The Neumann gap of an undecomino

· A B · ·
· C D E ·
· · F G H
I J K · ·

With ∂ψ/∂n = 0 on the boundary of these 11 unit squares, the continuum −∇² has λ₁ = 0. Bound λ₂. Refine the bounds with high-order elements.

Bounds are rounded outwards (lower ones down, upper ones up). Widths come from the printed bounds.

Let m be the mean of ψ on a square. Over adjacent pairs, Σ(m − m′)² ≤ ∫|∇ψ|², and the variance within the squares is at most ∫|∇ψ|²/π². Adding the variances between and within them gives 1/λ₂ ≤ 1/a + 1/π², where a is the gap of the squares' graph Laplacian.

Dropping AC and EG leaves a tree. Join every pair of squares by its path. By Cauchy–Schwarz, 11/a is at most the largest total length of the paths through one link.

link | smaller side | sizes | each side's summed distances to it | total length
DF | ABCDE | 5, 6 | 5, 9 | 5×6 + 6×5 + 5×9 = 105
FK | IJK | 3, 8 | 3, 13 | 3×8 + 8×3 + 3×13 = 87
JK | IJ | 2, 9 | 1, 21 | 2×9 + 9×1 + 2×21 = 69
BD | AB | 2, 9 | 1, 17 | 2×9 + 9×1 + 2×17 = 61
FG | GH | 2, 9 | 1, 16 | 2×9 + 9×1 + 2×16 = 59
IJ | I | 1, 10 | 0, 30 | 10 + 30 = 40
AB | A | 1, 10 | 0, 26 | 10 + 26 = 36
GH | H | 1, 10 | 0, 25 | 10 + 25 = 35
CD | C | 1, 10 | 0, 19 | 10 + 19 = 29
DE | E | 1, 10 | 0, 19 | 10 + 19 = 29

So a ≥ 11/105 and λ₂ ≥ 0.103. The full Laplacian has the diagonal (2, 2, 2, 4, 2, 3, 3, 1, 1, 2, 2). With 0.199 taken off it, the pivots are 1.80, 1.25, 0.998, 0.905, 0.696, −0.062, 110, 0.792, 0.801, 0.553, 0.0083. Only F's is negative, so a > 0.199 and λ₂ ≥ 0.195. From above, try a bilinear ψ with these corner values:

  · −10 −10 −10   ·   ·
  ·  −9  −9  −7  −5   ·
  ·  −9  −5  −3  −4  −4
 22  19   8   2  −3  −4
 22  19  12   9   ·   ·

Summed from A to K, ∫|∇ψ|² = (6 + 34 + 64 + 120 + 48 + 574 + 124 + 4 + 54 + 526 + 312)/6 = 311, ∫ψ² = (3252 + 2932 + 2332 + 1356 + 834 + 280 + 202 + 508 + 15156 + 7828 + 2316)/36 = 3083/3 and ∫ψ = 1/4. Without its mean, ψ gives λ₂ ≤ 0.303. On triangles of diameter h, Crouzeix–Raviart elements with Liu's correction, and conforming linear ones, give these lower and upper bounds:

h | edges | lower | upper | width/upper | time
1 | 76 | 0.226 | 0.309 | 27% | 6 ms
1/2 | 284 | 0.247 | 0.280 | 12% | 10 ms
1/4 | 1096 | 0.256 | 0.269 | 4.8% | 30 ms
1/8 | 4304 | 0.2600 | 0.2650 | 1.9% | 0.1 s (also bounding λ₃ to λ₆)

The finest mesh also proves λ₃ ≥ ρ = 0.56. For a normalized trial state u of energy Λ < ρ and a field σ with div σ = −Λu and σ·n = 0 on the walls, let η² = ∫|σ − ∇u|². Lehmann–Goerisch gives 1/λ₂ ≤ 1/Λ + ρη²/(Λ²(ρ − Λ)).

degree | triangles | η² | lower | upper Λ | width/upper | time
2 | 44 | 0.0096 | 0.251 | 0.2692 | 6.8% | 10 ms
3 | 164, graded | 0.000122 | 0.26229 | 0.262526 | 0.090% | 20 ms
4 | 284, graded | 3.334×10⁻⁶ | 0.2624348 | 0.262441172 | 0.0024% | 50 ms